A one-dimensional cluster A₂BC with contact forces

The real line holds two bosons A of mass 5, one particle B of mass 5 and one particle C of mass 4. H = Σpᵢ²/2mᵢ + Σgᵢⱼδ(xᵢ − xⱼ) over six pairs (ħ = 1), where g(AA) = −1, g(AB) = −1, g(AC) = −1 and g(BC) = 1. Is A₂BC stable, and where is the bottom E of its spectrum?

Decimal bounds, including those on the margin of stability, are rounded outwards (lower ones down, upper ones up). Percentages come from the printed bounds.

A pair of reduced mass μ has the cusp exp(−κ|x|), with κ = −μg: κ(AA) = 1 × 5/2 = 5/2, κ(AB) = 1 × 5/2 = 5/2, κ(AC) = 1 × 20/9 = 20/9 and κ(BC) = −1 × 20/9 = −20/9. So A₂ is bound at −½ × 5/2 × 1 = −5/4, AB is bound at −½ × 5/2 × 1 = −5/4 and AC is bound at −½ × 20/9 × 1 = −10/9.

Hall–Post: the internal kinetic energy is the sum of the pairs' relative ones with weights (mᵢ + mⱼ)/19, and each weight divides that pair's energy. Dropping the BC repulsion leaves E ≥ −(5/4)/(10/19) − 2 × (5/4)/(10/19) − 2 × (10/9)/(9/19) = −7657/648 ≥ −11.8164.

Barta: E is at least the least Hψ/ψ of any positive ψ. The product ψ of the six cusps cancels every δ, and decays in each gap at the rate a = Σκ of the pairs spanning it. With vᵢ = −∂ᵢ ln ψ/mᵢ, the six orderings up to reflection have
ordering | a | v | Hψ/ψ = −Σ½mv² | probability
AABC | 65/9, 85/9, 20/9 | −13/9, −4/9, 13/9, 5/9 | −845/162 − 40/81 − 845/162 − 50/81 = −935/81 | 0.0935
AACB | 65/9, 85/9, 25/9 | −13/9, −4/9, 5/3, 5/9 | −845/162 − 40/81 − 50/9 − 125/162 = −325/27 | 0.0748
ABAC | 65/9, 5, 20/9 | −13/9, 4/9, 5/9, 5/9 | −845/162 − 40/81 − 125/162 − 50/81 = −575/81 | 0.1767
ABCA | 65/9, 5, 65/9 | −13/9, 4/9, −5/9, 13/9 | −845/162 − 40/81 − 50/81 − 845/162 = −935/81 | 0.0544
ACAB | 65/9, 5, 25/9 | −13/9, 5/9, 4/9, 5/9 | −845/162 − 50/81 − 40/81 − 125/162 = −575/81 | 0.1413
BAAC | 25/9, 5, 20/9 | −5/9, −4/9, 5/9, 5/9 | −125/162 − 40/81 − 125/162 − 50/81 = −215/81 | 0.4593
The least value, in AACB, proves E ≥ −325/27 ≥ −12.0371. The probabilities go as 1/Πa, and averaging with their unrounded values gives E ≤ −68501/11259 ≤ −6.0841.

The v need not be a gradient. Squaring ∂ᵢ + mᵢvᵢ proves E ≥ −max Σ½mv² whenever the separation speeds of two neighbours, before and after their exchange, add up to at least −2g: 2 for AA, 2 for AB, 2 for AC and −2 for BC. The optimum rounds to this, with v reversed and negated in mirror images.
ordering | v | Σ½mv²
AABC | −1.2, −0.2, 1.17, 0.28 | 7.27905
AACB | −1.16, −0.16, 1.36, 0.25 | 7.28345
ABAC | −1.34, −0.02, 0.61, 0.96 | 7.26345
ABCA | −1.12, 0.45, −0.55, 1.1 | 7.27225
ACAB | −1.37, −0.01, 0.47, 0.9 | 7.2697
BAAC | −1.11, −0.43, 0.57, 1.21 | 7.28295
In BAAC, for instance, BA has 0.68 + 1.32 = 2 with ABAC, AA has 2 × 1 = 2 and AC has 0.64 + 1.36 = 2 with BACA. Hence E ≥ −7.28345.

For an upper bound, let the rate in a gap depend freely on the two groups that it separates: a = 6.7 for A–ABC, 4.1 for B–A₂C, 3.4 for C–A₂B, 8.7 for A₂–BC and 6.1 for AB–AC.
ordering | probability, rounded to sum to 1 | v | Σ½mv² | contacts Σga
AABC | 0.1335 | −1.34, −0.4, 1.06, 0.85 | 9.143 | −6.7 − 8.7 + 3.4 = −12
AACB | 0.1107 | −1.34, −0.4, 1.15, 0.82 | 9.215 | −6.7 − 8.7 + 4.1 = −11.3
ABAC | 0.1903 | −1.34, 0.12, 0.54, 0.85 | 6.699 | −6.7 − 6.1 − 3.4 = −16.2
ABCA | 0.0966 | −1.34, 0.12, −0.15, 1.34 | 9.059 | −6.7 + 6.1 − 6.7 = −7.3
ACAB | 0.1578 | −1.34, 0.15, 0.4, 0.82 | 6.615 | −6.7 − 6.1 − 4.1 = −16.9
BAAC | 0.3111 | −0.82, −0.4, 0.54, 0.85 | 4.255 | −4.1 − 6.1 − 3.4 = −13.6
The unrounded entries give E ≤ −6.7810, and sums of 3, 8 and 24 such functions, with identical particles told apart and then symmetrized, give −6.8796, −6.9281 and −6.9417 (0.91 s).

Against E ≤ −6.9417, relative gaps are 70% for Hall–Post, 73% for Barta and 4.8% for the unrounded v, whose bound is −7.2755 (10 ms). Dropping the BC repulsion lowers that to −8.795. Uncertified, the optimum's multipliers (and the trial state) give probability 0.215 (0.271) to BAAC, 0.177 (0.194) to ABAC and 0.152 (0.164) to ACAB, the trial state's three likeliest orderings, while ⟨δ⟩ is 3.62 (3.57) for AA, 3.10 (3.09) for AB, 2.77 (2.72) for AC and 0.80 (1.32) for BC.

The same bound on the fragments gives thresholds of −5 for C + A₂B, at least −4.6286 for B + A₂C, −85/36 for AB + AC, at least −2.0600 for A + ABC and −5/4 for A₂ + BC. So A₂BC is stable, by at least 1.9417 and at most 2.2755, against C + A₂B.